Do 4fδ and 5fσ cross in NeF¹⁸⁺?

An electron in ℝ³ has H = −½Δ − 10/r_A − 9/r_B in atomic units, with A and B fixed R apart. In ξ = (r_A+r_B)/R and η = (r_B−r_A)/R, the level 4fδ has axial angular momentum m = 2, no node in ξ and one node in η, and 5fσ has m = 0, one node in ξ and 3 nodes in η (the names are those of the united atom). Are their energies E(R) ever equal?

Bounds are rounded outwards (lower ones down, upper ones up). The column "apart by at least" and the percentage come from the printed bounds.

4fδ starts from charge 19's 4f as −361/32. 3dδ and 4fδ never cross, so at large R they end at −50/9 (n = 3 on A) and −9/2 (n = 3 on B), 4fδ with parabolic numbers n₁ = 0, n₂ = 0. There it is about −9/2 − 10/R + 40/(9R³) − 850/(81R⁴).
5fσ starts from charge 19's 5f as −361/50 − 1.650R². 2sσ, 3pσ, 4dσ and 5fσ never cross, so at large R they end at −25/2 (n = 2 on A), −81/8 (n = 2 on B), −50/9 (n = 3 on A) and −9/2 (n = 3 on B), 5fσ with parabolic numbers n₁ = 1, n₂ = 1. There it is about −9/2 − 10/R + 40/(9R³) − 1075/(81R⁴).
These series put 4fδ lower at small R and 5fσ lower at large R.

With E = −2p²/R², 2r_Ar_B(H−E) is the sum of X = −∂(ξ²−1)∂ + m²/(ξ²−1) + p²(ξ²−1) − 19Rξ on ξ > 1 and Y = −∂(1−η²)∂ + m²/(1−η²) + p²(1−η²) − Rη on |η| < 1. 4fδ pairs X's lowest eigenvalue α with Y's second β, and 5fσ the second with the fourth. As α + β grows with p and vanishes at the level, a level is above a trial energy exactly when its α + β > 0 there. On Laguerre and Legendre series, X and Y are diagonal plus a sum of squares. Dropping the squares beyond a cut gives exact floors under α and β, and zeroing the coefficients beyond it gives ceilings.
At R = 2 and p = 4.25, 4fδ has α ≤ −23.8 and β ≤ 23.6, so α + β ≤ −0.2; 5fσ has α ≥ −21.40 and β ≥ 21.59, so α + β ≥ 0.19. So 4fδ < −2(4.25/2)² < 5fσ.
At R = 3 and p = 5.925, 4fδ has α ≥ −33.80 and β ≥ 33.88, so α + β ≥ 0.08; 5fσ has α ≤ −31.48 and β ≤ 31.41, so α + β ≤ −0.07. So 5fσ < −2(5.925/3)² < 4fδ.
Hence they cross between 2 and 3. At 3, cuts at N Laguerre and L Legendre terms give:
N | L | 5fσ | 4fδ | apart by at least | time
3 | 5 | [−9.25, −7.35] | [−8.32, −7.76] | overlap | 6 ms
3 | 7 | [−8.09, −7.77] | [−7.80, −7.78] | overlap | 6 ms
3 | 9 | [−7.853, −7.806] | [−7.786, −7.785] | 0.02 | 6 ms
4 | 11 | [−7.8139, −7.8135] | [−7.7857, −7.7856] | 0.0278 | 7 ms

Bisecting [2, 3], with cuts that enclose each level to 1/30 of their difference before rounding:
R | 4fδ | 5fσ | lower | N, L (each the larger of the two levels')
2.5 | [−8.3928, −8.3926] | [−8.3869, −8.3867] | 4fδ | 4, 10
2.8 | [−8.012, −8.011] | [−8.035, −8.033] | 5fσ | 4, 10
2.6 | [−8.2601, −8.2599] | [−8.2675, −8.2673] | 5fσ | 4, 10
2.55 | [−8.3258, −8.3256] | [−8.3270, −8.3269] | 5fσ | 5, 11
2.52 | [−8.3659, −8.3657] | [−8.3629, −8.3627] | 4fδ | 5, 10
2.54 | [−8.33900, −8.33899] | [−8.33886, −8.33885] | 4fδ | 5, 12
2.545 | [−8.33235, −8.33234] | [−8.33289, −8.33288] | 5fσ | 5, 12
A crossing lies in [2.54, 2.545], a range of 0.20%. The product RE falls as R grows, by the virial theorem, so the energy there is between 2.545×(−8.3324)/2.54 ≥ −8.349 and 2.54×(−8.3389)/2.545 ≤ −8.322, using long cuts for 4fδ's floor at 2.545 and its ceiling at 2.54.

There, uncertified, 4fδ has kinetic energy 4.95, ⟨ξ⟩ = 1.37 and ⟨η⟩ = −0.48 in its eigenfunctions of X and Y, and 5fσ has 5.30, 1.35 and −0.38, so the slopes differ by 0.35/2.54 ≈ 0.14.

Since RE falls, on a stretch [x, y] the difference 4fδ − 5fσ is at least (y × 4fδ's floor at y − x × 5fσ's ceiling at x)/y:
on [5.9976, 6], (5.9976×6.157 − 6×6.1541)/6 ≥ 0.000437;
on [5.9952, 5.9976], (5.9952×6.1576 − 5.9976×6.1548)/5.9976 ≥ 0.000335;
on [5.9928, 5.9952], (5.9928×6.1583 − 5.9952×6.1554)/5.9952 ≥ 0.000434;
on [5.9904, 5.9928], (5.9904×6.1589 − 5.9928×6.1561)/5.9928 ≥ 0.000333;
on [5.988, 5.9904], (5.988×6.1596 − 5.9904×6.1567)/5.9904 ≥ 0.000432;
on [5.9856, 5.988], (5.9856×6.1603 − 5.988×6.1574)/5.988 ≥ 0.000430;
on [5.9832, 5.9856], (5.9832×6.1609 − 5.9856×6.158)/5.9856 ≥ 0.000429;
on [3, 3.012], (3×7.813 − 3.012×7.773)/3.012 ≥ 0.00887.
With 560 more such stretches, not shown, that excludes a crossing from 3 to 6.